A strict-correlation bound on the ground state of five electrons hopping on 8 sites of a simple cubic lattice

A finite lattice model has five spin-½ electrons, at most two per site. The sites are A (0,1,0), B (1,1,0), C (1,2,0), D (0,0,1), E (1,0,1), F (2,0,1), G (0,1,1), H (1,1,1). The softened Coulomb pair energy 120/√(r² + 1) is rounded to w = 85, 69, 60, 54, 49, 45 at squared distances r² = 1, 2, 3, 4, 5, 6. A pair on one site has w = 120. A trap 26r² around H gives the rounded site energies v = A 52, B 26, C 52, D 52, E 26, F 52, G 26, H 0. With n_i counting the particles on site i, the Hamiltonian is Ĥ = T + Σ v_i n_i + W, where W is the total repulsion and T hops with amplitude −t = −5 along the bonds AB, AG, BC, BH, DE, DG, EF, EH, GH. E₀ is its lowest eigenvalue.

Bounds are rounded outwards (lower ones down, upper ones up). Gaps come from the printed numbers.

The pair energies are
    A   B   C   D   E   F   G   H
A 120  85  69  69  60  45  85  69
B     120  85  60  69  60  69  85
C         120  45  49  45  60  69
D             120  85  54  85  69
E                 120  85  69  85
F                     120  49  69
G                         120  85
H                             120

Upper bounds. Without hopping, the best configuration (list of occupied sites) is ACDFH, with repulsion 69 + 69 + 45 + 69 + 45 + 45 + 69 + 54 + 69 + 69 = 603 and site energy 208, so E₀ ≤ 811. A trial vector from diagonalizing 1568 states of least |S_z| gives E₀ ≤ 796.31, with ⟨n⟩ = A 0.36, B 0.24, C 0.99, D 0.81, E 0.20, F 0.99, G 0.60, H 0.82 (rounding makes them total 5.01). Gaps are relative to the 14.69 that hopping gains.

Lower bounds. For any potential u, Ĥ = (T + Σ (v_i + u_i) n_i) + (W − Σ u_i n_i). The first part describes free fermions, and is at least the sum of its lowest filled levels, which are rounded down here. The second is classical, and is at least its minimum over the 504 configurations.
1. Take u = 0. The filled levels sum to −2·2.76 + 2·24.20 + 25.12 = 68.00. The classical minimum is 591, at ACDFF. So E₀ ≥ 659.00 (gap 935%).
2. Take u = −v, which leaves bare hopping. The filled levels sum to −2·12.63 − 2·7.08 − 3.97 = −43.39. The classical minimum is 603 + 208 = 811, at ACDFH. So E₀ ≥ 767.61 (gap 195%).
3. Take the mean field of the trial occupations, Σ_{j≠i} w_ij ⟨n_j⟩ + 60⟨n_i⟩, rounded and shifted: u = (49, 81, 7, 29, 82, 0, 62, 74). The filled levels sum to 2·51.54 + 2·58.45 + 70.54 = 290.52. The classical minimum is 708 − 314 = 394, at BCEEG. So E₀ ≥ 684.52 (gap 761%).
4. Maximize over u, which is Kohn–Sham theory with the strictly correlated functional, and round: u = (4, 34, 0, 3, 34, 0, 31, 55). The filled levels sum to 2·43.98 + 2·48.70 + 50.57 = 235.93. The classical minimum is 603 − 62 = 541, at ACDFH (tied with BCEFG and CDFGH). So E₀ ≥ 776.93 (gap 132%).

Before u is rounded, mixtures of the free ground states and of the classical minima share one density, A 0.41, B 0.51, C 1.00, D 0.49, E 0.51, F 1.00, G 0.59, H 0.49 (uncertified). The determinant of the filled levels is itself a trial state, with energy at most 831.0, which is worse than not hopping at all. The gap of 19.38 has two sources: the trial vector lies 13.03 above step 4's sum of levels and 6.35 above its classical minimum. Eight of the vector's likeliest configurations are
configuration | repulsion W | Σu | W − Σu above its minimum | probability
CDFGH | 630 | 89 | 0 | 0.294
ACDFH | 603 | 62 | 0 | 0.251
BCDFG | 612 | 68 | 3 | 0.085
BCDFH | 641 | 92 | 8 | 0.061
CEFGH | 665 | 120 | 4 | 0.060
BCEFG | 640 | 99 | 0 | 0.035
ACEFH | 645 | 93 | 11 | 0.031
CDFHH | 678 | 113 | 24 | 0.027

Changing the hopping, with u optimized anew and each gap relative to that hopping's gain:
t | E₀ ≥, with u = 0 | E₀ ≥, best u | E₀ ≤ | gap
2 | 667.3 | 800.20 | 807.74 | 231%
5 | 659.0 | 776.93 | 796.31 | 132%
15 | 600.9 | 696.75 | 732.12 | 45%
50 | 317.3 | 410.38 | 448.53 | 11%
200 | −975.6 | −879.79 | −841.57 | 2.3%